A three-state model of the dipole moment μ_z of HPP⁺, bounded by hand

HPP⁺ is linear, in the order H–P–P′ along z. It has P–H = 1.42 Å and P–P′ = 1.88 Å. Take the Coulomb Hamiltonian Ĥ of 8 electrons (22 more are frozen) in 8 orbitals: 8σ² 9σ² 3π⁴ of Hartree–Fock (RHF) in cc-pVDZ, and the 4 virtual combinations closest to the STO-3G space. A is the dipole moment μ_z, Σqz over all charges q, about the centre of nuclear charge (in D).

Keep only the RHF determinant Φ and the normalized parts 3π² → 4π² of ĤΦ and 3π → 4π of AΦ. In that order, rounding defines a finite model. With rows separated by semicolons, the energy above Φ's, in 0.01 Eh, is
H = [0, 21, 0; 21, 78, −5; 0, −5, 47],
and A = −1.974 + 0.1B, with
B = [0, 0, 80; 0, −23, 97; 80, 97, −12].
Enclose ⟨B⟩ in the lowest eigenvector ψ of H, whose eigenvalue is E₀. Bounds are rounded outwards.

The bounds on s² and 2sΔ, and the second proof's energy U, are rounded up before they are used. Widths and the percentage come from the printed numbers.

Without its first row and column, H has Gershgorin discs that start at 78 − 5 = 73 and 47 − 5 = 42. By interlacing, its second eigenvalue is at least β = 42. The discs of B give −189 ≤ B ≤ 165. A trial vector with mean energy U and variance σ² is within an angle of ψ whose sine s obeys s² ≤ σ²/(σ² + (β − U)²). If B has mean b and variance Δ² in it, splitting ψ along and across it gives b − 2sΔ − s²(b + 189) ≤ ⟨B⟩ ≤ b + 2sΔ + s²(165 − b).

Φ itself has U = b = 0, σ² = 21² = 441 and Δ² = 80² = 6400. So s² ≤ 441/(441 + 42²) ≈ 0.200, 2sΔ ≤ 71.6, and ⟨B⟩ lies in [−110, 105].

First-order perturbation theory gives (1, −21/78, 0/47), and 20 times that rounds to v = (20, −5, 0). Then v·v = 425, Hv = (−105, 30, 25) and Bv = (0, 115, 1115), so U = −2250/425 ≈ −5.29412, σ² = 12550/425 − U² ≈ 1.5017, b = −575/425 ≈ −1.353 and Δ² = 1256450/425 − b² ≈ 2955. So s² ≤ 1.5017/(1.5017 + 47.294²) ≈ 0.000671, 2sΔ ≤ 2.82, and ⟨B⟩ lies in [−4.3, 1.6].

Correcting each entry but the first by its residual over H_ii − U gives (20, −5 − 3.5/83.3, −25/52.3), and 5 times that rounds to v = (100, −25, −2). Then v·v = 10629, Hv = (−525, 160, 31) and Bv = (−160, 381, 5599), so U = −56562/10629 ≈ −5.321479, σ² = 302186/10629 − U² ≈ 0.11219, b = −36723/10629 ≈ −3.455 and Δ² = 31519562/10629 − b² ≈ 2953. So s² ≤ 0.11219/(0.11219 + 47.321²) ≈ 5.01×10⁻⁵, 2sΔ ≤ 0.770, and ⟨B⟩ lies in [−4.3, −2.6].

Correcting each entry but the first by its residual over H_ii − U gives (100, −25 − 27/83.3, −2 − 20.4/52.3), and 5 times that rounds to v = (500, −127, −12). Then v·v = 266273, Hv = (−2667, 654, 71) and Bv = (−960, 1757, 27825), so U = −1417410/266273 ≈ −5.32314579, σ² = 7545646/266273 − U² ≈ 0.0021253, b = −1037039/266273 ≈ −3.895 and Δ² = 778239274/266273 − b² ≈ 2908. So s² ≤ 0.0021253/(0.0021253 + 47.323²) ≈ 9.50×10⁻⁷, 2sΔ ≤ 0.106, and ⟨B⟩ lies in [−4.01, −3.78].

A second proof needs no gap. If H + λB − L is positive, its mean in ψ gives λ⟨B⟩ ≥ L − E₀ ≥ L − U, with U = −5.32314 from the last v. Each L is just under the lowest eigenvalue of H + λB, found numerically, at the best of 12 round λ of each sign. For λ = 0.001 and L = −5.32715 that matrix is [5.32715, 21, 0.08; 21, 83.30415, −4.903; 0.08, −4.903, 52.31515]. Eliminating from the last row up, exactly but shown rounded, leaves [5.327028, 21.007498; 21.007498, 82.844639], and finally 5.327028 − 21.007498²/82.844639 ≈ 9×10⁻⁶. All pivots are positive, so ⟨B⟩ ≥ (−5.32715 + 5.32314)/0.001 = −4.01.

For λ = −0.001 and L = −5.31932 that matrix is [5.31932, 21, −0.08; 21, 83.34232, −5.097; −0.08, −5.097, 52.33132]. Eliminating from the last row up, exactly but shown rounded, leaves [5.319198, 20.992208; 20.992208, 82.845879], and finally 5.319198 − 20.992208²/82.845879 ≈ 1×10⁻⁵. All pivots are positive, so ⟨B⟩ ≤ (−5.31932 + 5.32314)/(−0.001) = −3.82.

The second proof's interval is 1.2 times narrower than the first proof's best. Together they put ⟨B⟩ in [−4.01, −3.82], and this model's ⟨A⟩ in [−2.375, −2.356] D. Diagonalization (uncertified) gives E₀ = −5.32317, a second eigenvalue of 46.4 against β = 42, and ⟨B⟩ = −3.915, of whose size the width is 4.9%. With all ¹A₁ states of these orbitals, ⟨A⟩ would be −1.81; the bounds cover neither the truncation nor the rounding.